Cutting tetraphenylene into fragments: lower bounds in the Hubbard model

The molecule is C₂₄H₁₆, with the SMILES C1=CC=C2C(=C1)C1=CC=CC=C1C1=CC=CC=C1C1=CC=CC=C21. Its 24 carbons, numbered in that order, have one π orbital each, and the 28 bonds are 1–2–3–4–5–6, 7–8–…–24, 1–6, 4–24, 5–7, 7–12, 13–18 and 19–24. The Hamiltonian is H = −t Σ hᵢⱼ + U Σ nᵢ↑nᵢ↓, where hᵢⱼ = Σσ (c†ᵢσ cⱼσ + h.c.) hops along a bond. Here t = 1 and U = 12, so energies are in units of t.

We bound E₀, the lowest energy of this finite lattice model with 24 π electrons, using interacting pieces of at most six atoms.

Bounds are rounded outwards (lower ones down, upper ones up). Gaps and percentages come from the printed numbers.

From above, the best determinant found, which breaks spin symmetry with |n↑ − n↓| up to 0.97, gives −4.621 and a matrix-product state of bond dimension 300 gives E₀ ≤ −6.069, with a hopping energy of −11.9. For a lower bound, put xᵢ = nᵢ − 1 and qᵢ = xᵢ²/2. Since Σxᵢ = 0, the on-site terms equal 12Σqᵢ. If H is cut into pieces, E₀ is at least the sum of their lowest eigenvalues, each taken over all electron numbers N and spins S (Anderson's bound).

Start with the connected triples. Each term is shared equally among those of the 40 pieces that contain it. Like pieces share a row.

piece | how many | N, S | energy ≥
−(1/2)(h₁₂ + h₂₃) + 4(q₁ + q₂) + 3q₃ | 8 | 3, 1/2 | −0.37727
−(1/2)h₁₆ − (1/3)h₅₆ + 4q₁ + (3/2)q₅ + 3q₆ | 8 | 3, 1/2 | −0.34151
−(1/3)h₃₄ − (1/4)h₄₅ + 3q₃ + (3/2)(q₄ + q₅) | 16 | 3, 1/2 | −0.24986
−(1/4)(h₄₅ + h₅₇) + (3/2)(q₄ + q₅ + q₇) | 8 | 3, 1/2 | −0.22669

So E₀ ≥ −8×0.37727 − 8×0.34151 − 16×0.24986 − 8×0.22669 = −11.56152. The pieces' ground states disagree: ⟨h₃₄⟩ is 0.62 in {2, 3, 4} but 0.82 in {3, 4, 24} (the symmetry-averaged trial state has 0.43), and ⟨q₄⟩ is 0.022 in {2, 3, 4} but 0.060 in {4, 5, 24} (the trial state has 0.024). Moving a little of a term to the piece where it contributes the higher energy raises the sum.

The next table tunes the shares, then adds a free-electron piece that spans the whole graph (its minimum is −Σ|one-electron levels|), and then lets overlapping pieces trade terms Sᵢ·Sⱼ, xᵢxⱼ and longer hops that cancel in the sum. A linking piece is a bond that those rings miss, with its neighbours if that makes at most six.

pieces | how many | atoms in each | equal | tuned | free piece | trades | gap/hopping energy | seconds
bonds | 28 | 2 | −19.507 | −19.215 | −18.896 | −18.896 | 108% | 0.8
stars (an atom and its neighbours) | 24 | 3–4 | −10.465 | −7.641 | −7.641 | −7.613 | 13% | 1.4
connected triples | 40 | 3 | −11.562 | −9.148 | −9.148 | −9.106 | 26% | 1.4
hexagons with linking pieces | 8 | 6 | −9.030 | −6.652 | −6.652 | −6.496 | 3.6% | 14
connected sets of four | 68 | 4 | −11.137 | −7.243 | −7.243 | −7.049 | 8.2% | 16
bonds with all their neighbours | 28 | 4–6 | −9.774 | −6.915 | −6.915 | −6.724 | 5.5% | 21

For the hexagons with linking pieces, the three steps remove 80%, 0% and 5% of the equal shares' gap.

Here is a whole certificate on the hexagons with linking pieces, with the shares from the column “trades” rounded. One piece is left with no terms. Copies are images under the symmetries of H. A piece's slack is its mean in the symmetry-averaged trial state less its bound.

piece | copies | N, S | energy ≥ | slack
−(h₁₂ + h₁₆ + h₂₃) − 0.77(h₃₄ + h₅₆) + 12(q₁ + q₂) + 11.51(q₃ + q₆) + 0.07(q₄ + q₅) − 3.13(x₃x₄ + x₅x₆) + 0.35(x₃x₅ + x₄x₆) − 0.02x₄x₅ − 0.15(S₃·S₄ + S₅·S₆) − 0.12(S₃·S₅ + S₄·S₆) − 0.08S₄·S₅ | 4 | 6, 0 | −0.975 | 0.022
−0.23(h₃₄ + h₂₃,₂₄) − 0.5(h₄₅ + h₁₉,₂₄) − h₄,₂₄ + 0.49(q₃ + q₂₃) + 11.71(q₄ + q₂₄) + 0.22(q₅ + q₁₉) + 3.13(x₃x₄ + x₂₃x₂₄) − 0.35(x₃x₅ + x₁₉x₂₃) + 0.01(x₄x₅ + x₁₉x₂₄) + 0.15(S₃·S₄ + S₂₃·S₂₄) + 0.12(S₃·S₅ + S₁₉·S₂₃) + 0.04(S₄·S₅ + S₁₉·S₂₄) | 4 | 6, 0 | −0.655 | 0.091

So E₀ ≥ −4×0.975 − 4×0.655 = −6.520. The slacks of all copies add up to 0.452, which is this certificate's gap up to rounding, and 81% of that lies in the piece on {3, 4, 5, 19, 23, 24} and its images. The best entry in the table of all the cuts gives −6.496 ≤ E₀ ≤ −6.069.